⁵⁷Ni in the f7/2–p3/2 shell model with a contact force

⁵⁷Ni is modelled as eight protons and nine neutrons outside an inert ⁴⁰Ca core, in the finite basis of the orbits 0f7/2 and 1p3/2 at ε = 0 and 2.1 MeV. They interact only through the contact force −C b³ δ(r₁ − r₂), for oscillator orbitals of length b, with C = 80 MeV for pairs of isospin 0 and 60 MeV for isospin 1. Bound the ground-state energy E, the lowest of 9,168 levels.

Bounds are rounded outwards (lower ones down, upper ones up). Gaps come from the printed numbers, and each set of other percentages is rounded to sum to 100%, counting any unlisted rest.

Diagonal elements of the interaction V, in MeV:
f7/2–f7/2, J = 0…7: −2.92, −2.04, −0.69, −0.96, −0.34, −0.91, −0.17, −1.59
f7/2–p3/2, J = 2…5: −0.75, −0.83, −0.07, −1.46 (T = 0) and −0.84, 0, −0.26, 0 (T = 1)
p3/2–p3/2, J = 0…3: −2.16, −1.73, −0.43, −1.73
Between J = 0 pairs in f7/2, p3/2, V ≈ [−2.92, −1.16; −1.16, −2.16].

Average over all determinants of protons (f7/2)⁸, neutrons (f7/2)⁸ (p3/2)¹. Pair counts times means of the unrounded V, isospin 0 then 1, are 36·(−1.297) + 84·(−0.417) for f7/2–f7/2 and 4·(−0.821) + 12·(−0.205) for f7/2–p3/2. With Σε = 2.1, this centroid gives E ≤ −85.36.

H is the sum over 136 pairs of V + (ε₁ + ε₂)/16, whose lowest eigenvalues, with their (J, T), are at least −3.678 (0, 1), −2.656 (1, 0), −1.956 (3, 0) and −1.812 (5, 0). So E ≥ 136·(−3.678) ≥ −500.21. By Sasaki's bound one pair state holds at most (17 − 1)/2 = 8 pairs, so filling the multiplets gives E ≥ 24·(−3.678) + 24·(−2.656) + 56·(−1.956) + 32·(−1.812) ≥ −319.54.

Minimizing ⟨H⟩ over two-body density matrices that obey necessary conditions gives a lower bound. Coupled to good angular momentum, the matrix has 30 entries, with ⟨T²⟩ ≥ 3/4. D, Q and G require ⟨O†O⟩ ≥ 0 for O = aa, a†a† and a†a, and T1 and T2 require ⟨O†O + OO†⟩ ≥ 0 for a†a†a† and a†a†a, in blocks labelled by the rank and isospin of O. Where a row's optimum clearly violates a block not yet imposed, one is named.
conditions | blocks, largest size | E ≥ | gap | violated eigenvalue | time
D | 12, 3 | −500.09 | 11005% | G(1, 0): −11 | 10 ms
DQ | 24, 3 | −133.88 | 1265% | G(1, 0): −2.1 | 20 ms
DG | 28, 4 | −92.61 | 168% | Q(3, 0): −0.20 | 30 ms
DQG | 40, 4 | −89.14 | 75% | T2(1/2, 1/2): −0.073 | 30 ms
+T1 | 58, 12 | −89.14 | 75% | T2(1/2, 1/2): −0.073 | 60 ms
+T2 | 79, 34 | −87.87 | 41% | – | 0.2 s
From above, Hartree–Fock (0.2 s) gives −85.36 and diagonalization (9,168 states, 1 s) gives −86.31. So −87.87 ≤ E ≤ −86.31 MeV, with the lower bound from the +T2 row, whose own certificate isn't printed. Gaps to that upper bound are shares of 3.76 MeV, the depth of V's lowest eigenvalue.

In the trial state, the DQG certificate's squares make up its gap of 2.83 MeV (G 84%, Q 16%). Of its 16 G blocks, these matter most. Listed, from unrounded values, are the lowest eigenvalue at the DQ optimum, the MeV lost if the block is dropped, its squares' value in the trial state, and the main transitions in its leading square.
block | eigenvalue | loss | value | transitions
(1, 0) | −2.06 | 2.0 | 0.44 | 88% f7/2→f7/2, 12% p3/2→p3/2
(2, 0) | −1.53 | 1.6 | 0.35 | 82% p3/2→f7/2, 13% f7/2→p3/2
(3, 0) | −2.06 | 1.3 | 0.81 | 58% f7/2→f7/2, 42% p3/2→p3/2
(4, 0) | −1.53 | 0.52 | 0.38 | 89% p3/2→f7/2, 11% f7/2→p3/2
(5, 0) | −1.53 | 0.33 | 0.15 | 56% f7/2→f7/2, 42% p3/2→f7/2
(2, 1) | −0.30 | 0.095 | 0.10 | 76% p3/2→f7/2, 17% f7/2→f7/2, 6% p3/2→p3/2
(1, 1) | −0.41 | 0.069 | 0.11 | 85% f7/2→f7/2, 15% p3/2→p3/2

The orbits' occupations (uncertified), and the number of pairs in the fullest J = 0 isotriplet, with I the total spin:
optimum | f7/2 | p3/2 | pairs | ⟨I²⟩
DQ | 12.30 | 4.70 | 22.11 | −353.2
DQG | 14.72 | 2.28 | 3.62 | 0.0
+T1 | 14.72 | 2.28 | 3.62 | 0.0
+T2 | 15.33 | 1.67 | 3.15 | 0.8
Hartree–Fock | 16.00 | 1.00 | 3.00 | 3.8
diagonalization | 15.74 | 1.26 | 3.02 | 3.8

The lowest level of each of these spins, with the same H, has these two lower bounds and upper bound:
I | DQG | +T2 | E ≤
1/2 | −89.12 | −87.86 | −80.60
3/2 | −89.01 | −87.73 | −86.31
5/2 | −88.82 | −87.44 | −82.00
7/2 | −88.54 | −87.00 | −82.28
9/2 | −88.15 | −86.39 | −81.11
11/2 | −87.65 | −85.60 | −80.84
13/2 | −87.02 | −84.66 | −80.11
These figures can't order I = 1/2, 5/2, 7/2 or 9/2 against I = 3/2. Above the I = 3/2 level, I = 11/2 lies at 0.71 to 6.89 and I = 13/2 lies at 1.65 to 7.62 MeV.